Which importance score picks the best cubic operators

Example 1: MnO₃⁺ with its Mn–O2, Mn–O3 and Mn–O4 bonds stretched to 3.85 Å (singlet), in the valence orbitals of 6-31G

MnO₃⁺, trigonal planar at the metal, with its Mn–O2, Mn–O3 and Mn–O4 bonds stretched from 1.59 to 3.85 Å. Its nuclei are fixed at these points, in Å:
Mn 0 0 0
O2 0 0 3.85
O3 3.334 0 −1.925
O4 −3.334 0 −1.925
We keep 24 electrons in 18 localized RHF/6-31G valence orbitals, freeze 24 core electrons and leave out everything beyond the span of the intrinsic atomic orbitals (built on a minimal ANO-RCC basis, with no 4p shell on Mn). Filled in Hartree–Fock: 1 = d(Mn), 2 = d′(Mn), 3 = d′′(Mn), 4 = s(O2), 5 = pz(O2), 6 = p(O2), 7 = s(O3), 8 = p(O3), 9 = p′(O3), 10 = s(O4), 11 = p(O4), 12 = p′(O4). Empty: 13 = s(Mn), 14 = d′′′(Mn), 15 = d′′′′(Mn), 16 = p′(O2), 17 = p′′(O3), 18 = p′′(O4).

H is the Hamiltonian in these orbitals, defined by its integrals rounded to doubles, and E₀ is its lowest singlet energy, in this finite basis and not the continuum. Energies are in millihartree, measured from the Hartree–Fock energy, rounded to −1373.14541 hartree. Hartree–Fock means the solution that our iterations reach, which need not be the lowest. Bounds are proved, rounding errors included, and other numbers are only computed. The bounds are rounded outwards, and the windows between them come from the printed numbers. A solve can stop short of its optimum, usually by under 0.1 millihartree, so two solves of the same program can differ slightly.

A lower bound L comes from a semidefinite program that writes H − L as a sum of squares, plus terms that vanish at this electron number and spin. The P, Q and G conditions supply the squares O†O in which O is a sum of terms a_p a_q (P), of terms a†_p a†_q (Q), or of terms a†_p a_q and a constant (G). The T2′ condition supplies (C + u)†(C + u) + (C + v)(C + v)†, whose three-body parts cancel. Here C is a sum of cubic terms a†_p a_q a_r, and u and v are sums of single annihilators. We use the doublet part of T2′, in which C has spin ½ and is a sum of terms E_pq a_r, where E_pq = a†_p↑ a_q↑ + a†_p↓ a_q↓. The dual program minimizes the energy over one- and two-electron density matrices that give the vanishing terms a zero mean and no allowed square a negative one. No real state need have these relaxed density matrices. A square's mean is a quadratic form in its coefficients, so each condition says that this form's matrix has no negative eigenvalue. To write it, we normal-order the terms with respect to Hartree–Fock, and count distinct products of spin-orbital operators as orthonormal.

An upper bound comes from a trial state, for which we try two or more choices of orbitals and starting point, suggested by a rough solve with T2′, and keep the most promising. Apart from the bound, we compute the state's second-order perturbation correction, from a random sample of its terms if there are too many to sum.

A selected-CI trial state of about 2 million determinants in localized orbitals gives E₀ ≤ −627.3, and second-order perturbation theory would lower its energy by 0.04. P, Q and G give E₀ ≥ −642.5, so the window between the bounds is 15.2 wide.

The whole T2′ matrix has rows for 18³ = 5832 index triples pqr. It gives E₀ ≥ −638.8, a window of 11.5. We now start from no triples, and add them in batches. In each round every score below proposes the remaining triples that it ranks highest, we solve with each proposal, and we keep the one that gains most. The batches' sizes are drawn at random, first as 2% to 4% of all triples and then as 45% to 90% of those that we have, and rounded to one figure. We stop once we have 97% of the whole matrix's gain, or when the next batch, before rounding, would take us past 70% of its triples. The triples pqr and prq go together, with the larger of their scores. We work out the scores with energies in hartree, and add 10⁻⁷ d_p d_q d_r to break ties. Here d_p is how far the trial state's occupation of p lies from Hartree–Fock's, and Γ_ps,qr = Σ_στ ⟨a†_pσ a†_sτ a_rτ a_qσ⟩ is the two-electron density matrix.
- least change: the least of d_p, d_q and d_r.
- product: d_p d_q d_r.
- occupied annihilators: how many of q and r are occupied in Hartree–Fock.
- integrals: the sum of (pq|sr)² over s ≠ r.
- discrepancy: the sum over s of the squared difference between the present relaxed Γ_ps,qr and the trial state's.
- weighted eigenvectors: the triple's diagonal element in the whole T2′ matrix at the present relaxed density matrices, times its squared coefficient in the ten lowest eigenvectors, each weighted by the size of its eigenvalue, and averaged over pqr and prq.
- random: a random number.

In order of the orbitals, d = 1.000, 1.000, 1.000, 0.000, 0.000, 1.000, 0.000, 0.001, 0.999, 0.000, 0.001, 0.999, 1.000, 1.000, 1.000, 1.000, 1.000, 1.000.

Before trying a change, we find the lowest and the fifth-lowest eigenvalue of the enlarged T2′ matrix at the present relaxed density matrices, in thousandths. A negative eigenvalue is a violation, and any above −0.05 is shown as 0. For each proposal we also give its two highest triples, and its commonest patterns. A pattern such as e†ff says that p is an empty valence orbital and q and r are filled.

Round 1, with a batch of at most 100 triples.
score | highest triples | patterns | lowest eigenvalue | fifth
least change | (13,13,13) (13,18,13) | e†ee 65%, e†fe 20%, f†ee 12% | −13.0 | −6.3
product | (13,13,13) (13,18,13) | e†ee 58%, e†fe 28%, f†ee 14% | −57.0 | −19.8
occupied annihilators | (13,2,2) (13,2,1) | e†ff 80%, f†ff 20% | −9.9 | −5.0
integrals | (4,6,6) (6,6,4) | f†ff 55%, e†fe 18%, f†fe 12% | −0.4 | 0
discrepancy | (15,15,6) (15,6,1) | e†ee 24%, f†fe 18%, f†ee 18% | −48.0 | −15.5
weighted eigenvectors | (13,16,13) (13,18,13) | e†ee 44%, e†fe 22%, f†ee 18% | −107.0 | −54.5
random | (5,13,13) (5,13,12) | f†ff 29%, f†fe 28%, e†ff 14% | −4.0 | 0
Gains (here and below, from the unrounded bounds), largest first: weighted eigenvectors 0.02, least change 0.00, product 0.00, occupied annihilators 0.00, integrals 0.00, discrepancy 0.00, random 0.00.
The best proposal makes 100 triples and gives E₀ ≥ −642.5, a window of 15.2.

Round 2, with a batch of at most 60 triples.
score | highest triples | patterns | lowest eigenvalue | fifth
least change | (13,13,13) (18,13,13) | e†ee 81%, e†fe 10% | −88.8 | −34.0
product | (13,13,13) (18,13,13) | e†ee 60%, e†fe 23%, f†ee 17% | −61.6 | −20.4
occupied annihilators | (13,2,2) (13,2,1) | e†ff 97% | −17.8 | −9.4
integrals | (4,6,6) (6,6,4) | f†ff 70%, f†fe 10%, e†fe 10% | −2.5 | 0
discrepancy | (12,15,12) (14,14,6) | e†fe 33%, f†ff 20%, f†ee 17% | −95.5 | −51.1
weighted eigenvectors | (12,15,12) (12,13,12) | e†fe 33%, f†fe 20%, e†ee 18% | −119.3 | −65.9
random | (18,12,1) (8,18,15) | f†fe 50%, f†ff 23%, e†fe 10% | −6.1 | −4.4
Gains, largest first: weighted eigenvectors 0.01, least change 0.00, product 0.00, occupied annihilators 0.00, integrals 0.00, discrepancy 0.00, random 0.00.
The best proposal makes 160 triples and gives E₀ ≥ −642.5, a window of 15.2.

Round 3, with a batch of at most 100 triples.
score | highest triples | patterns | lowest eigenvalue | fifth
least change | (13,13,13) (18,13,13) | e†ee 45%, e†fe 30%, f†ee 16% | −43.2 | −24.7
product | (13,13,13) (18,13,13) | e†ee 52%, e†fe 30%, f†ee 18% | −63.0 | −18.8
occupied annihilators | (13,2,2) (13,2,1) | e†ff 80%, f†ff 20% | −40.2 | −17.0
integrals | (4,6,6) (6,6,4) | f†ff 54%, f†fe 12%, e†fe 12% | −5.3 | −2.9
discrepancy | (5,11,5) (8,8,5) | f†ff 52%, f†fe 24%, e†fe 20% | −72.5 | −32.4
weighted eigenvectors | (13,13,13) (9,9,9) | e†fe 36%, f†fe 26%, f†ff 21% | −92.0 | −46.0
random | (3,10,1) (16,5,3) | f†fe 26%, e†fe 24%, f†ff 19% | −33.4 | −10.7
Gains, largest first: discrepancy 0.05, least change 0.01, product 0.00, occupied annihilators 0.00, integrals 0.00, weighted eigenvectors 0.00, random 0.00.
The best proposal makes 259 triples and gives E₀ ≥ −642.4, a window of 15.1.

Round 4, with a batch of at most 200 triples.
score | highest triples | patterns | lowest eigenvalue | fifth
least change | (13,13,13) (18,13,13) | e†ee 56%, e†fe 24%, f†ee 13% | −46.1 | −27.6
product | (13,13,13) (18,13,13) | e†ee 41%, e†fe 33%, f†ee 19% | −64.7 | −38.6
occupied annihilators | (13,2,2) (13,2,1) | e†ff 68%, f†ff 32% | −46.0 | −31.8
integrals | (4,6,6) (6,6,4) | f†ff 38%, f†fe 22%, e†fe 22% | −24.7 | −14.2
discrepancy | (16,15,2) (2,17,2) | e†fe 38%, f†fe 30%, f†ee 12% | −79.7 | −59.3
weighted eigenvectors | (12,12,12) (13,13,13) | f†fe 35%, e†fe 30%, f†ff 14% | −78.3 | −68.0
random | (4,17,2) (6,15,5) | f†fe 30%, f†ff 26%, e†fe 21% | −42.4 | −10.4
Gains, largest first: integrals 2.4, product 0.12, weighted eigenvectors 0.06, random 0.06, least change 0.05, discrepancy 0.04, occupied annihilators 0.00.
The best proposal makes 459 triples and gives E₀ ≥ −640.0, a window of 12.7.

Round 5, with a batch of at most 300 triples.
score | highest triples | patterns | lowest eigenvalue | fifth
least change | (13,13,13) (18,13,13) | e†ee 53%, e†fe 27%, f†ee 15% | −115.8 | −87.5
product | (13,13,13) (18,13,13) | e†ee 38%, e†fe 31%, f†ee 18% | −120.5 | −83.0
occupied annihilators | (13,2,2) (13,2,1) | e†ff 59%, f†ff 41% | −84.2 | −57.5
integrals | (3,5,3) (3,15,1) | f†ff 31%, f†fe 24%, e†fe 21% | −42.1 | −16.5
discrepancy | (18,17,2) (17,18,2) | f†fe 31%, e†fe 27%, e†ff 15% | −160.0 | −115.0
weighted eigenvectors | (13,13,13) (12,12,12) | e†fe 28%, f†fe 25%, f†ff 13% | −181.5 | −118.0
random | (11,15,9) (3,12,3) | f†ff 33%, f†fe 29%, e†ff 16% | −42.9 | −26.8
Gains, largest first: integrals 1.0, product 0.20, occupied annihilators 0.19, least change 0.11, discrepancy 0.06, weighted eigenvectors 0.06, random 0.04.
The best proposal makes 759 triples and gives E₀ ≥ −638.9, a window of 11.6.

Round 6, with a batch of at most 300 triples.
score | highest triples | patterns | lowest eigenvalue | fifth
least change | (18,13,13) (16,13,13) | e†ee 48%, e†fe 31%, f†ee 14% | −89.1 | −66.0
product | (18,13,13) (16,13,13) | e†ee 37%, e†fe 37%, f†ee 19% | −105.9 | −62.2
occupied annihilators | (13,6,2) (13,6,1) | e†ff 55%, f†ff 45% | −62.2 | −45.8
integrals | (7,17,13) (17,13,7) | f†fe 31%, f†ff 30%, e†fe 22% | −56.8 | −24.6
discrepancy | (17,18,2) (18,17,2) | f†fe 37%, e†fe 25%, f†ee 12% | −124.7 | −103.1
weighted eigenvectors | (12,12,12) (2,17,2) | f†fe 35%, e†fe 28%, f†ff 11% | −139.5 | −111.6
random | (5,12,3) (16,15,8) | f†fe 28%, f†ff 27%, e†ff 21% | −57.0 | −23.6
Gains, largest first: integrals 0.12, least change 0.08, product 0.08, weighted eigenvectors 0.08, discrepancy 0.07, random 0.06, occupied annihilators 0.02.
The best proposal makes 1058 triples and gives E₀ ≥ −638.8, a window of 11.5.

So 18% of the triples gain 3.7 of the possible 3.7, or 100%.

Example 2: FeCl⁻ with its Fe–Cl bond stretched to 2.55 Å (singlet), in 6-31G*

The definitions and methods carry over from above, with every symbol now referring to this example.

FeCl⁻, with its Fe–Cl bond stretched from 2.18 to 2.55 Å. Its nuclei are fixed at these points, in Å:
Fe 0 0 −1.008
Cl 0 0 1.542
We keep 16 electrons in 38 localized RHF/6-31G* orbitals, and freeze 28 core electrons. Filled in Hartree–Fock: 1 = dx²−y²(Fe), 2 = dyz(Fe), 3 = dxz(Fe), 4 = s(Fe), 5 = s(Cl), 6 = pz(Cl), 7 = px(Cl), 8 = py(Cl). Empty: 9 = dxy(Fe), 10 = dz²(Fe). Outer (empty, and beyond the valence shells): 11–29 = s, px, py, pz, px′, py′, pz′, dxy, dyz, dz², dxz, dx²−y², f−3, f−2, f−1, f+0, f+1, f+2, f+3 on Fe; 30–38 = s, px, py, pz, dxy, dyz, dz², dxz, dx²−y² on Cl.

Energies are in millihartree, measured from the Hartree–Fock energy, rounded to −1721.64971 hartree.

A selected-CI trial state of about 500,000 determinants in localized orbitals gives E₀ ≤ −291.7, and second-order perturbation theory would lower its energy by 7.2. P, Q and G give E₀ ≥ −488.6, so the window between the bounds is 196.9 wide.

The whole T2′ matrix has rows for 38³ = 54872 index triples pqr. It gives E₀ ≥ −332.6, a window of 40.9. We now start from no triples, and add them in batches.
- median change: the median of d_p, d_q and d_r.
- occupied indices: how many of p, q and r are occupied in Hartree–Fock.
- amplitudes: the sum over s of the squared first-order amplitude (pq|sr)/(|f_p − f_q| + |f_s − f_r|), with f the diagonal of the spin-averaged Fock matrix, when q and r are occupied and p and s empty or the reverse.
- trial Γ: the sum of Γ_ps,qr² over s in the trial state, for p and s different from q and r.
- eigenvectors: the squared coefficient of the triple in the ten lowest eigenvectors of the whole T2′ matrix at the present relaxed density matrices, each weighted by the size of its eigenvalue, and averaged over pqr and prq.

In order of the orbitals, d = 1.005, 0.061, 0.061, 0.111, 0.018, 0.041, 0.031, 0.031, 0.994, 0.119, 0.010, 0.036, 0.036, 0.016, 0.002, 0.002, 0.004, 0.005, 0.010, 0.001, 0.010, 0.005, 0.001, 0.002, 0.001, 0.001, 0.001, 0.002, 0.001, 0.008, 0.013, 0.013, 0.012, 0.011, 0.011, 0.011, 0.011, 0.011.

A pattern such as e†ff says that p is an empty valence orbital and q and r are filled, and o is outer.

Round 1, with a batch of at most 2000 triples.
score | highest triples | patterns | lowest eigenvalue | fifth
median change | (1,1,1) (1,9,1) | f†fo 15%, f†eo 13%, e†fo 13% | −231.5 | −180.4
occupied indices | (1,1,1) (1,4,1) | f†fo 38%, f†ff 26%, o†ff 19% | −212.6 | −174.1
occupied annihilators | (1,1,1) (9,1,1) | o†ff 68%, f†ff 26% | −136.9 | −54.7
amplitudes | (4,13,13) (4,12,12) | f†oo 55%, o†ff 34% | −18.9 | −6.6
trial Γ | (10,2,2) (10,3,3) | f†oo 40%, o†ff 27% | −108.7 | −17.9
discrepancy | (2,3,2) (3,3,2) | f†fo 20%, f†ff 15%, o†ff 15% | −285.7 | −256.6
eigenvectors | (10,9,9) (3,9,9) | f†fo 17%, f†ff 16%, f†fe 10% | −293.0 | −260.3
Gains (here and below, from the unrounded bounds), largest first: discrepancy 45.8, eigenvectors 36.8, median change 26.4, trial Γ 18.1, amplitudes 14.8, occupied indices 12.8, occupied annihilators 8.3.
The best proposal makes 2000 triples and gives E₀ ≥ −442.8, a window of 151.1.

Round 2, with a batch of at most 2000 triples.
score | highest triples | patterns | lowest eigenvalue | fifth
median change | (4,1,1) (6,1,1) | f†fo 23%, e†fo 16%, f†eo 15% | −21.5 | −7.1
occupied indices | (4,1,1) (6,1,1) | f†fo 55%, o†ff 26%, f†ff 11% | −12.3 | −6.3
occupied annihilators | (4,1,1) (9,4,1) | o†ff 75%, f†ff 11% | −12.0 | −7.5
amplitudes | (13,4,4) (12,4,4) | f†oo 63%, o†ff 30% | −20.6 | −10.6
trial Γ | (13,4,4) (12,4,4) | f†oo 48%, o†ff 21% | −22.8 | −11.3
discrepancy | (13,13,2) (12,12,3) | o†ff 18%, f†oo 17%, f†fo 17% | −24.9 | −13.7
eigenvectors | (10,9,1) (8,12,7) | o†fo 39%, f†fo 17%, o†eo 15% | −26.9 | −17.7
Gains, largest first: trial Γ 43.1, discrepancy 32.9, amplitudes 29.8, occupied annihilators 28.8, eigenvectors 23.0, median change 19.6, occupied indices 11.5.
The best proposal makes 4000 triples and gives E₀ ≥ −399.7, a window of 108.0.

Round 3, with a batch of at most 3000 triples.
score | highest triples | patterns | lowest eigenvalue | fifth
median change | (4,1,1) (6,1,1) | f†fo 34%, e†fo 15%, f†eo 12% | −20.4 | −6.1
occupied indices | (4,1,1) (6,1,1) | f†fo 66%, o†ff 22% | −7.0 | −4.3
occupied annihilators | (4,1,1) (9,4,1) | o†ff 36%, f†fo 18%, e†fo 13% | −7.1 | −4.2
amplitudes | (29,1,1) (23,1,1) | f†oo 69%, o†ff 23% | −2.7 | −1.7
trial Γ | (5,33,7) (5,33,8) | f†oo 39%, o†ff 14%, o†fo 13% | −6.4 | −3.6
discrepancy | (12,12,3) (13,13,2) | o†fo 23%, f†fo 17% | −11.6 | −8.8
eigenvectors | (10,9,1) (8,12,7) | o†fo 51%, o†eo 20%, o†oo 10% | −23.1 | −12.2
Gains, largest first: discrepancy 31.2, median change 25.1, eigenvectors 17.7, trial Γ 15.1, occupied annihilators 11.3, occupied indices 10.8, amplitudes 4.0.
The best proposal makes 7000 triples and gives E₀ ≥ −368.4, a window of 76.7.

Round 4, with a batch of at most 5000 triples.
score | highest triples | patterns | lowest eigenvalue | fifth
median change | (5,1,1) (31,1,1) | f†fo 24%, o†fo 19% | −16.7 | −2.2
occupied indices | (5,1,1) (1,6,4) | f†fo 50%, o†ff 16% | −17.7 | −1.9
occupied annihilators | (9,4,1) (9,6,1) | o†fo 34%, f†fo 28%, o†ff 16% | −7.1 | −2.7
amplitudes | (1,20,10) (1,11,11) | f†oo 68%, o†ff 15% | −15.4 | −0.6
trial Γ | (5,33,7) (5,33,8) | f†oo 40%, o†fo 18% | −3.2 | −2.0
discrepancy | (28,6,1) (26,1,1) | o†fo 22%, f†oo 19%, f†fo 12% | −7.1 | −4.6
eigenvectors | (10,9,1) (8,4,4) | o†fo 51%, o†eo 24%, o†oo 15% | −20.8 | −8.3
Gains, largest first: discrepancy 18.1, eigenvectors 14.0, median change 10.3, trial Γ 9.9, occupied annihilators 9.0, occupied indices 7.7, amplitudes 3.4.
The best proposal makes 12000 triples and gives E₀ ≥ −350.3, a window of 58.6.

Round 5, with a batch of at most 8000 triples.
score | highest triples | patterns | lowest eigenvalue | fifth
median change | (5,1,1) (31,1,1) | o†fo 26%, f†fo 24%, f†oo 11% | −14.9 | −1.1
occupied indices | (5,1,1) (1,5,4) | o†fo 41%, f†fo 24%, f†oo 16% | −15.4 | −1.6
occupied annihilators | (9,4,1) (9,6,1) | o†fo 64%, f†fo 22% | −3.9 | −2.1
amplitudes | (1,20,10) (4,19,19) | f†oo 36%, o†fo 15%, o†eo 13% | −15.4 | −1.5
trial Γ | (5,33,7) (5,33,8) | f†oo 28%, o†fo 26%, o†oo 24% | −2.8 | −1.7
discrepancy | (36,9,4) (9,36,34) | o†fo 27%, o†oo 26%, f†oo 15% | −3.7 | −2.7
eigenvectors | (10,9,1) (9,10,1) | o†fo 47%, o†oo 33%, o†eo 13% | −16.4 | −3.4
Gains, largest first: discrepancy 11.5, eigenvectors 11.0, trial Γ 8.5, occupied annihilators 7.9, occupied indices 6.1, median change 5.0, amplitudes 3.0.
The best proposal makes 19999 triples and gives E₀ ≥ −338.8, a window of 47.1.

Round 6, with a batch of at most 20000 triples.
score | highest triples | patterns | lowest eigenvalue | fifth
median change | (38,1,1) (34,1,1) | o†oo 42%, o†fo 29%, f†oo 10% | −12.7 | −0.7
occupied indices | (1,5,4) (7,8,1) | o†fo 42%, o†oo 23%, f†oo 14% | −13.2 | −0.9
occupied annihilators | (9,4,1) (9,6,1) | o†fo 42%, o†oo 26%, f†oo 10% | −13.2 | −0.9
amplitudes | (6,25,17) (6,27,17) | o†fo 33%, o†oo 32%, f†oo 13% | −13.1 | −0.8
trial Γ | (2,30,25) (3,30,27) | o†oo 51%, o†fo 26% | −12.3 | −0.8
discrepancy | (19,27,25) (21,27,25) | o†oo 43%, o†fo 29%, f†oo 11% | −10.6 | −0.9
eigenvectors | (10,9,1) (9,10,1) | o†oo 57%, o†fo 31% | −13.2 | −1.0
Gains, largest first: discrepancy 5.6, occupied annihilators 4.9, occupied indices 4.8, trial Γ 4.8, amplitudes 4.7, eigenvectors 4.5, median change 3.7.
The best proposal makes 39998 triples and gives E₀ ≥ −333.2, a window of 41.5.

So 73% of the triples gain 155.4 of the possible 156.0, or 100%.

Example 3: chlorine peroxide with its O2–O3–Cl4 angle at 180°, in the valence orbitals of 6-31G

The definitions and methods carry over from above, with every symbol now referring to this example.

Chlorine peroxide (Cl₂O₂, SMILES ClOOCl, with its heavy atoms numbered from the left), with its O2–O3–Cl4 angle set to 180°. Its nuclei are fixed at these points, in Å:
Cl1 −0.109 0.264 −1.995
O2 0.686 0.76 −0.523
O3 0.248 0.137 0.555
Cl4 −0.331 −0.686 1.98
We keep 26 electrons in 16 localized RHF/6-31G valence orbitals, freeze 24 core electrons and leave out everything beyond the span of the intrinsic atomic orbitals (built on a minimal ANO-RCC basis). Filled in Hartree–Fock: 1 = s(Cl1), 2 = p(Cl1), 3 = p′(Cl1), 4 = σ(Cl1–O2), 5 = s(O2), 6 = p(O2), 7 = σ(O2–O3–Cl4), 8 = p(O3), 9 = p′(O3), 10 = σ(O3–Cl4), 11 = s(Cl4), 12 = p(Cl4), 13 = p′(Cl4). Empty: 14 = σ*(Cl1–O2), 15 = σ*(O2–O3), 16 = σ*(O3–Cl4).

Energies are in millihartree, measured from the Hartree–Fock energy, rounded to −1068.20388 hartree.

A selected-CI trial state of about 100,000 determinants in natural orbitals gives E₀ ≤ −129.0, and second-order perturbation theory would lower its energy by less than 0.01. P, Q and G give E₀ ≥ −161.8, so the window between the bounds is 32.8 wide.

The whole T2′ matrix has rows for 16³ = 4096 index triples pqr. It gives E₀ ≥ −132.2, a window of 3.2. We now start from no triples, and add them in batches.
- median change: the median of d_p, d_q and d_r.
- product: d_p d_q d_r.
- amplitudes: the sum over s of the squared first-order amplitude (pq|sr)/(|f_p − f_q| + |f_s − f_r|), with f the diagonal of the spin-averaged Fock matrix, when q and r are occupied and p and s empty or the reverse.
- trial Γ: the sum of Γ_ps,qr² over s in the trial state, for p and s different from q and r.
- weighted eigenvectors: the triple's diagonal element in the whole T2′ matrix at the present relaxed density matrices, times its squared coefficient in the ten lowest eigenvectors, each weighted by the size of its eigenvalue, and averaged over pqr and prq.
- random: a random number.

In order of the orbitals, d = 0.006, 0.014, 0.002, 0.071, 0.023, 0.014, 0.055, 0.049, 0.021, 0.020, 0.007, 0.010, 0.015, 0.119, 0.068, 0.121.

A pattern such as e†ff says that p is an empty valence orbital and q and r are filled.

Round 1, with a batch of at most 90 triples.
score | highest triples | patterns | lowest eigenvalue | fifth
median change | (16,16,16) (14,16,16) | e†fe 51%, f†ee 27%, e†ee 22% | 0 | 0
product | (16,16,16) (14,16,16) | e†fe 36%, e†ee 29%, f†ee 18% | −0.2 | 0
occupied annihilators | (16,4,4) (14,4,4) | e†ff 71%, f†ff 29% | 0 | 0
amplitudes | (4,14,14) (14,4,4) | f†ee 51%, e†ff 49% | −0.7 | 0
trial Γ | (4,14,14) (14,4,4) | e†ff 53%, f†ee 47% | −0.7 | 0
weighted eigenvectors | (4,14,14) (15,16,16) | e†fe 27%, e†ee 27%, e†ff 18% | −8.0 | 0
random | (2,8,2) (14,1,1) | f†ff 42%, f†fe 27%, e†fe 18% | 0 | 0
Gains (here and below, from the unrounded bounds), largest first: weighted eigenvectors 1.2, amplitudes 0.08, median change 0.01, product 0.01, occupied annihilators 0.01, trial Γ 0.01, random 0.01.
The best proposal makes 90 triples and gives E₀ ≥ −160.6, a window of 31.6.

Round 2, with a batch of at most 60 triples.
score | highest triples | patterns | lowest eigenvalue | fifth
median change | (4,16,16) (5,16,16) | e†fe 60%, f†ee 37% | −4.6 | −0.1
product | (4,16,16) (4,16,14) | e†fe 43%, f†fe 23%, f†ee 20% | −6.5 | −1.7
occupied annihilators | (16,4,4) (16,7,4) | e†ff 61%, f†ff 39% | −3.8 | 0
amplitudes | (7,15,14) (16,10,10) | f†ee 51%, e†ff 49% | −6.8 | −0.2
trial Γ | (7,15,14) (8,15,14) | e†ff 59%, f†ee 41% | −6.6 | −0.5
weighted eigenvectors | (14,15,8) (14,14,7) | e†ff 39%, e†fe 31%, f†ee 15% | −10.0 | −2.3
random | (9,9,4) (4,15,5) | f†ff 47%, f†fe 30%, e†ff 17% | −1.2 | 0
Gains, largest first: weighted eigenvectors 2.4, amplitudes 1.9, trial Γ 1.5, product 1.2, median change 0.89, occupied annihilators 0.33, random 0.11.
The best proposal makes 149 triples and gives E₀ ≥ −158.1, a window of 29.1.

Round 3, with a batch of at most 100 triples.
score | highest triples | patterns | lowest eigenvalue | fifth
median change | (4,16,16) (9,16,16) | e†fe 63%, f†ee 35% | −3.7 | −1.0
product | (4,16,16) (16,14,4) | f†fe 36%, e†fe 32%, f†ee 17% | −8.4 | −2.4
occupied annihilators | (16,7,4) (14,7,4) | e†ff 64%, f†ff 36% | −4.0 | −0.5
amplitudes | (7,15,14) (16,10,10) | e†ff 59%, f†ee 41% | −6.9 | −2.5
trial Γ | (7,15,14) (15,8,7) | e†ff 60%, f†ee 40% | −6.6 | −2.6
weighted eigenvectors | (15,14,4) (12,16,16) | e†ff 28%, f†fe 22%, f†ff 16% | −12.2 | −3.0
random | (9,9,4) (5,9,2) | f†ff 64%, f†fe 22%, e†ff 10% | −1.2 | −0.1
Gains, largest first: weighted eigenvectors 4.6, amplitudes 3.7, trial Γ 3.5, product 3.0, median change 0.94, occupied annihilators 0.85, random 0.39.
The best proposal makes 248 triples and gives E₀ ≥ −153.6, a window of 24.6.

Round 4, with a batch of at most 100 triples.
score | highest triples | patterns | lowest eigenvalue | fifth
median change | (9,16,16) (13,16,16) | e†fe 69%, f†ee 31% | −2.6 | −0.6
product | (16,14,4) (7,16,14) | f†fe 36%, e†fe 32%, f†ee 15% | −5.1 | −2.4
occupied annihilators | (16,7,4) (16,8,4) | e†ff 66%, f†ff 34% | −3.4 | −0.5
amplitudes | (16,11,11) (5,15,15) | e†ff 61%, f†ee 39% | −3.5 | −1.8
trial Γ | (13,16,16) (9,16,16) | e†ff 55%, f†ee 45% | −3.4 | −1.7
weighted eigenvectors | (15,16,10) (16,14,4) | f†fe 30%, e†fe 30%, e†ff 15% | −6.9 | −2.8
random | (5,8,7) (6,5,1) | f†ff 53%, f†fe 26%, e†fe 10% | −0.9 | −0.3
Gains, largest first: weighted eigenvectors 4.2, amplitudes 3.3, trial Γ 3.1, product 2.4, occupied annihilators 1.4, median change 1.1, random 0.47.
The best proposal makes 347 triples and gives E₀ ≥ −149.4, a window of 20.4.

Round 5, with a batch of at most 200 triples.
score | highest triples | patterns | lowest eigenvalue | fifth
median change | (9,16,16) (1,16,16) | f†fe 35%, e†fe 25%, e†ff 15% | −3.0 | −1.3
product | (7,16,14) (4,14,4) | f†fe 38%, e†fe 26%, f†ee 13% | −4.1 | −2.6
occupied annihilators | (16,7,4) (16,8,4) | e†ff 51%, f†ff 49% | −3.9 | −0.9
amplitudes | (9,16,16) (7,16,14) | e†ff 74%, f†ee 26% | −4.4 | −1.3
trial Γ | (9,16,16) (14,8,2) | e†ff 62%, f†ee 23% | −4.4 | −1.5
weighted eigenvectors | (12,16,12) (6,14,14) | f†fe 30%, e†ff 26%, e†fe 17% | −7.5 | −3.2
random | (2,6,4) (9,5,3) | f†ff 58%, f†fe 26% | −2.2 | −0.7
Gains, largest first: weighted eigenvectors 6.2, product 4.0, trial Γ 3.1, amplitudes 2.8, median change 2.1, occupied annihilators 2.1, random 1.7.
The best proposal makes 546 triples and gives E₀ ≥ −143.1, a window of 14.1.

Round 6, with a batch of at most 400 triples.
score | highest triples | patterns | lowest eigenvalue | fifth
median change | (1,16,16) (3,16,16) | f†fe 36%, e†fe 28%, e†ff 13% | −2.7 | −1.6
product | (7,16,4) (7,14,4) | f†fe 46%, e†fe 18%, f†ff 16% | −3.3 | −1.9
occupied annihilators | (4,4,4) (7,4,4) | f†ff 61%, e†ff 39% | −2.8 | −1.0
amplitudes | (3,14,14) (9,15,15) | e†ff 81%, f†ee 12% | −2.7 | −1.0
trial Γ | (9,16,15) (6,16,15) | e†ff 40%, f†fe 24%, f†ff 16% | −4.3 | −1.9
weighted eigenvectors | (6,15,15) (14,14,3) | f†fe 34%, f†ff 30%, e†ff 18% | −4.9 | −2.9
random | (6,8,7) (9,6,1) | f†ff 65%, f†fe 24% | −1.9 | −0.7
Gains, largest first: weighted eigenvectors 6.3, trial Γ 4.1, product 3.5, median change 2.7, occupied annihilators 2.1, amplitudes 2.1, random 1.4.
The best proposal makes 946 triples and gives E₀ ≥ −136.8, a window of 7.8.

Round 7, with a batch of at most 800 triples.
score | highest triples | patterns | lowest eigenvalue | fifth
median change | (1,16,16) (3,16,16) | f†fe 39%, f†ff 36%, e†ff 14% | −1.4 | −0.9
product | (7,16,4) (14,16,5) | f†fe 42%, f†ff 34%, e†ff 15% | −1.5 | −1.0
occupied annihilators | (7,4,4) (8,4,4) | f†ff 74%, e†ff 26% | −1.4 | −0.6
amplitudes | (9,15,15) (14,7,5) | e†ff 36%, f†fe 34%, f†ff 21% | −1.4 | −1.0
trial Γ | (9,16,15) (6,16,15) | f†ff 40%, f†fe 33%, e†ff 19% | −1.9 | −0.9
weighted eigenvectors | (9,16,10) (15,15,13) | f†ff 47%, f†fe 34%, e†ff 14% | −2.3 | −1.5
random | (5,15,2) (2,13,9) | f†ff 66%, f†fe 24% | −1.3 | −0.6
Gains, largest first: weighted eigenvectors 3.2, trial Γ 2.5, product 2.3, median change 2.2, amplitudes 2.1, occupied annihilators 1.7, random 1.5.
The best proposal makes 1746 triples and gives E₀ ≥ −133.6, a window of 4.6.

So 43% of the triples gain 28.2 of the possible 29.6, or 95%.